The saturation field of the Hubbard model on the lonsdaleite lattice

Spin-½ electrons move on an infinite three-dimensional lattice with sites A, B, C and D in each cell. Each cell's bonds, with the far end's cell offset in brackets, are of two types:
  α: A–B, C–D
  β: B–C, C–B(1,0,0), C–B(0,1,0), D–A(0,0,1), D–A(1,0,1), D–A(0,1,1)
Each site has four bonds.

  H = −Σ_bonds t T_ij + Σ_sites (U/2) q_i²,

with T_ij = Σ_σ (c†_iσ c_jσ + h.c.) and q_i = n_i − 1. Here t = 1 and U = 4. There is n = 1 electron per site. A field adds −ω times the total Sᶻ. What is the least ω = ω_c at which the state with all spins up is a ground state?

Bounds are rounded outwards (lower ones down, upper ones up), and Lanczos's values of Δ up. Percentages come from the printed bounds.

A lower bound on ω_c. The polarized state cannot hop, and is an eigenstate of H with energy 0 per site. If one flipped spin changes H by Δ, a dilute gas of them wins for ω < −Δ. Apply S⁻_A − S⁻_B + S⁻_C − S⁻_D, summed over the cells R with phase exp(ik·R) at k = (0, 0, 0). Lanczos's recursion from this state has the diagonal elements 0, 4, 4, 4, 4 and squared couplings 16, 12, 20, 13.6. Two vectors give Δ = 2 − √(4 + 16) ≤ −2.4721, and further ones −3.0158, −3.3558 and −3.5232.
A larger basis has every configuration, up to translation, that H reaches in a few steps from a flip within one site. With 68 of them, the lowest Δ is about −3.016 at k = (0, 0, 0), −2.955 at (0, 0, π/2), −2.786 at (0, 0, π), −2.449 at (0, π, 0), −2.404 at (0, π, π/2), −2.271 at (0, π, π) and −2.566 at (2π/3, 2π/3, 2π/3). At k = (0, 0, 0) the proved bounds are:
steps | configurations | ω_c is at least
1 | 20 | 2.4721
2 | 68 | 3.0158
3 | 168 | 3.3558
4 | 344 | 3.5372
5 | 612 | 3.6584
The flip can also fall apart. A hole at k = (0, 0, 0) changes H by at most −2.0000, and a distant down electron at k = (0, 0, 0) by at most −2.0000, so ω_c ≥ 4, which is better.

An upper bound. Spread the terms of one cell of H − ωSᶻ over equivalent places in a cluster operator h, or in several (I, II, …). The whole is then a positive sum of symmetric copies of these, so if all spins up is lowest in each, it is an exact ground state. The table has the least ω for which this was proved, with each type of term's total shared equally and with the shares optimized. In equal sharing, each of several clusters counts once for every symmetric copy that it has per cell. All sites are equivalent. Sites are named by position, so B100 is site B of cell (1,0,0).
row | sites | bonds | equal weights | optimized | excess over 4 | seconds
(a) | A000 B000; B000 C000 | 1α; 1β | 6.247 | 6.247 | 56% | <0.1
(b) | A000 B000 C000 | 1α 1β | 7.561 | 5.659 | 41% | <0.1
(c) | B000 C000 D000 A001 | 1α 2β | 5.855 | 5.460 | 37% | <0.1
(d) | B000 C000 D000 B010 | 1α 2β | 7.054 | 5.336 | 33% | <0.1
(e) | B000 C000 D000 B010 B100 | 1α 3β | 7.540 | 5.124 | 28% | 0.1
(f) | C000 D000 B010 C010 D010 A011 | 2α 4β | 5.189 | 5.127 | 28% | 0.4
(g) | A000 B000 C000 D000 B010 B100 | 2α 3β | 8.464 | 4.997 | 25% | 0.6
(h) | C010 D010 C100 D100 B110 C110 A111 | 2α 5β | 5.582 | 4.971 | 24% | 2
(i) | B000 C000 D000 A001 B010 A011 B100 | 1α 5β | 8.461 | 4.914 | 23% | 2

Row (a), with sites numbered from 1 as listed, has bonds α 12 in I and β 12 in II. At ω = 6.25, take
  h on I = −2 T_12 + 2(q_1² + q_2²)/2 − 6.25(Sᶻ_1 + Sᶻ_2)/2.
  h on II = −6 T_12 + 6(q_1² + q_2²)/2 − 18.75(Sᶻ_1 + Sᶻ_2)/2.
All spins up has −3.125 and −9.375. With Sᶻ lower by ½, 1, 3/2, … the lowest levels exceed that by about 0.56, 0.002, 3.69, 6.25 on I; 1.69, 0.006, 11.06, 18.75 on II. So ω_c ≤ 6.25. The table's 6.247 has a separate certificate, not shown, with less rounded coefficients.

Row (b) has bonds α 12, β 23. At ω = 5.66, take
  h = −2 T_12 − 6 T_23 − 0.743 q_1² + 5.58 q_2² + 3.163 q_3² − 2.736 Sᶻ_1 − 11.319 Sᶻ_2 − 8.585 Sᶻ_3.
All spins up has −11.32. The levels exceed that by about 0.0009, 0.002, 1.45, 3.67, 15.63, 22.64. So ω_c ≤ 5.66. The table's 5.659 has a separate certificate.

Row (e) has bonds α 23, β 12 24 25. At ω = 5.13, take
  h = −2 T_23 − 6(T_12 + T_24 + T_25)/3 + 2.158(q_1² + q_4² + q_5²)/3 + 5.123 q_2² + 0.719 q_3² − 7.701(Sᶻ_1 + Sᶻ_4 + Sᶻ_5)/3 − 10.252 Sᶻ_2 − 2.567 Sᶻ_3.
All spins up has −10.26. The levels exceed that by about 0.38, 0.006, 1.65, 2.34, 4.03, 4.72, 6.48, 7.11, 16.23, 20.52. So ω_c ≤ 5.13. The table's 5.124 has a separate certificate.

Row (g) has bonds α 12 34, β 23 35 36. At ω = 5, take
  h = −0.399 T_12 − 1.601 T_34 − 2.336 T_23 − 3.664(T_35 + T_36)/2 − 0.165 q_1² + 1.307 q_2² + 4.743 q_3² + 0.64 q_4² + 1.475(q_5² + q_6²)/2 − 0.511 Sᶻ_1 − 3.467 Sᶻ_2 − 9.487 Sᶻ_3 − 1.953 Sᶻ_4 − 4.582(Sᶻ_5 + Sᶻ_6)/2.
All spins up has −10. The levels exceed that by about 0.001, 0.002, 0.12, 0.49, 1.84, 2.44, 3.91, 4.50, 6.58, 7.42, 15.95, 20.00. So ω_c ≤ 5. The table's 4.997 has a separate certificate.

Row (i) is best, and equal weights reach only 5.189. Result: 4 ≤ ω_c ≤ 4.914. So no larger complex can lie more than 0.914 per flip below the best of the trial states. The upper bound comes from row (i), by a separate certificate that is not shown.